Casimir bounds for Cr₁₅ as a gyroelongated triangular cupola

All 15 sites are Cr³⁺ (s = 3/2). H = Σ J Sᵢ·Sⱼ over 33 bonds (model values, cm⁻¹):
J = 10 on the path 1–2–…–12, 1–6, 1–7, 1–8, 1–13, 2–8, 2–9, 2–13, 3–9, 3–10, 3–14, 4–10, 4–11, 4–14, 5–11, 5–12, 5–15, 6–12, 6–15, 7–12, 13–14, 13–15, 14–15
Bound E₀, the lowest of its 1.1×10⁹ energies, by splitting H into solvable pieces.

Bounds, including those in the coupled state's steps, are rounded outwards (lower ones down, upper ones up). Gaps, the slack and its shares come from the printed numbers.

If H is a sum of pieces, E₀ is at least the sum of their lowest eigenvalues. S(A) sums the spins on the sites A, so S(A)² = Σ s(s+1) + 2Σ Sᵢ·Sⱼ. Two such spins of sizes a and b, coupled to c (written a ⊗ b → c), have S(A)·S(B) = [c(c+1) − a(a+1) − b(b+1)]/2. Images are under the 6 symmetries generated by (1 2)(3 6)(4 5)(7 9)(10 12)(14 15) and (1 3 5)(2 4 6)(7 9 11)(8 10 12)(13 14 15).

Minimizing each bond, E₀ ≥ −33×10×(3/2)×(3/2 + 1) = −1237.5. That would need S₁·S(2,6,7,8,13) = −5×3.75 = −18.75, below its minimum −12.75.

A star is a site with some of its neighbours. A linear program shares the couplings among stars:
  5 S₁·S(2,6,7,8,13) ≥ −5×(3/2)×(15/2 + 1) = −63.75 [6 images]
  5 S₇·S(1,6,8,12) ≥ −5×(3/2)×(6 + 1) = −52.5; likewise S₉·S(2,3,8,10) and S₁₁·S(4,5,10,12)
  5 S₈·S(1,2,7,9) ≥ −5×(3/2)×(6 + 1) = −52.5; likewise S₁₀·S(3,4,9,11) and S₁₂·S(5,6,7,11)
  5 S₁₃·S(1,2,14,15) ≥ −5×(3/2)×(6 + 1) = −52.5; likewise S₁₄·S(3,4,13,15) and S₁₅·S(5,6,13,14)
Pairs in several pieces get their full J: 2×5 = 10 on 1–2, 1–6, 1–7, 1–8, 1–13, 7–8, 13–14 (and pairs equivalent by symmetry). So E₀ ≥ −6×63.75 − 3×52.5 − 3×52.5 − 3×52.5 = −855. No weights do better: ⟨Sᵢ·Sⱼ⟩ = −2.25 on 1–2, 1–6, 1–13, 7–8; −3 on 1–7, 1–8, 13–14 (and images) obeys all such inequalities at this energy. But it makes S(13,14,15)² = 11.25 + 2×(−3×3) = −6.75, below its minimum 0.75.

Adding triangles:
  5 S(1,2,13)² ≥ 5×(1/2)×(3/2) = 3.75; likewise S(3,4,14)² and S(5,6,15)²
  5 S(1,7,8)² ≥ 5×(1/2)×(3/2) = 3.75; likewise S(2,8,9)², S(3,9,10)², S(4,10,11)², S(5,11,12)² and S(6,7,12)²
  5 S(13,14,15)² ≥ 5×(1/2)×(3/2) = 3.75
  10 S₁·S₆ ≥ −10×(3/2)×(3/2 + 1) = −37.5; likewise S₂·S₃ and S₄·S₅
Subtract the squares' s(s+1) terms, 150×3.75 = 562.5. So E₀ ≥ 3×3.75 + 6×3.75 + 3.75 − 3×37.5 − 562.5 = −637.5. Bicliques such as S(1,2)·S(8,13) gain nothing.

Any state's mean energy bounds E₀ from above. A collinear state with 3, 5, 6, 8, 10, 13 down frustrates 1–2, 1–7, 2–9, 3–10, 4–11, 4–14, 5–6, 7–12, 11–12, 14–15 and gives −23×22.5 + 10×22.5 = −292.5. In a coupled state Sᵢ acts as gᵢS(A) (projection theorem), with g = 1 at first. Joining A to B adds the energy K times the product S(A)·S(B), where K = Σ J gᵢgⱼ over the bonds between them:
  Align S(1,9,12,15) to 6: g = 1/4.
  Align S(2,10,14) to 9/2: g = 1/3.
  Align S(5,7) to 3: g = 1/2.
  Align S(6,8,11,13) to 6: g = 1/4.
  S(2,10,14) with S₃, 9/2 ⊗ 3/2 → 3: product (12 − 24.75 − 3.75)/2 = −8.25, K = 3×10×(1/3) = 10, energy −82.5; g scales by (24.75 − 8.25)/12 = 11/8 and −3/8.
  S(2,3,10,14) with S(5,7), 3 ⊗ 3 → 6: product (42 − 12 − 12)/2 = 9, K = 0, energy 0; g scales by 1/2 and 1/2.
  S(2,3,5,7,10,14) with S₄, 6 ⊗ 3/2 → 9/2: product (24.75 − 42 − 3.75)/2 = −10.5, K = 10×(−3/16) + 10×(1/4) + 2×10×(11/48) = 125/24, energy −54.6875; g scales by (42 − 10.5)/24.75 = 14/11 and −3/11.
  S(1,9,12,15) with S(6,8,11,13), 6 ⊗ 6 → 5: product (30 − 42 − 42)/2 = −27, K = 8×10×(1/4)×(1/4) = 5, energy −135; g scales by 1/2 and 1/2.
  S(1,6,8,9,11,12,13,15) with S(2,3,4,5,7,10,14), 5 ⊗ 9/2 → 1/2: product (0.75 − 30 − 24.75)/2 = −27, K = 8×10×(1/8)×(7/24) + 8×10×(1/8)×(7/22) + 10×(−21/88)×(1/8) + 10×(−3/11)×(1/8) = 5765/1056, energy < −147.40.
So E₀ ≤ −82.5 − 54.6875 − 135 − 147.40 < −419.58, with S = 1/2.

method | certified E₀ | relative gap to −476.41
33 bonds | ≥ −1237.50 | 160%
+ 255 stars | ≥ −855.00 | 79%
+ 16 triangles | ≥ −637.50 | 34%
+ 18 bicliques | ≥ −637.50 | 34%
+ mixtures of S(A)², S(B)², S(A)·S(B) on pairs, ≤ 6 connected sites, stars or bicliques (0.3 s) | ≥ −547.96 | 15%
SDP, ⟨O†O⟩ ≥ 0 for O linear in the spins (22 moments, <0.1 s) | ≥ −643.68 | 35%
SDP, O quadratic (996 moments, 2 s) | ≥ −497.71 | 4.5%
collinear | ≤ −292.50 | 39%
coupled | ≤ −419.58 | 12%
matrix-product state (80 multiplets kept, S = 1/2, 6 s) | ≤ −476.41 | 0

Uncertified ⟨Sᵢ·Sⱼ⟩, averaged over images, in the matrix-product state (coupled state in brackets): −0.03 (−0.03) on 1–2, −2.36 (−2.35) on 1–6, −0.71 (−0.41) on 1–7, −1.66 (−1.76) on 1–8, −1.95 (−1.76) on 1–13, −1.73 (−1.25) on 7–8, −1.39 (−1.22) on 13–14. The last split's slack, −476.41 + 637.5 = 161.09, divides among its pieces by how far their means in that state (from unrounded correlations) exceed their minima:
piece | mean | minimum | share with images
5 S(1,7,8)² | 15.3 | 3.75 | 43%
10 S₁·S₆ | −23.6 | −37.5 | 26%
5 S(1,2,13)² | 17 | 3.75 | 25%
5 S(13,14,15)² | 14.4 | 3.75 | 7%
Rounding makes the shares total 101%.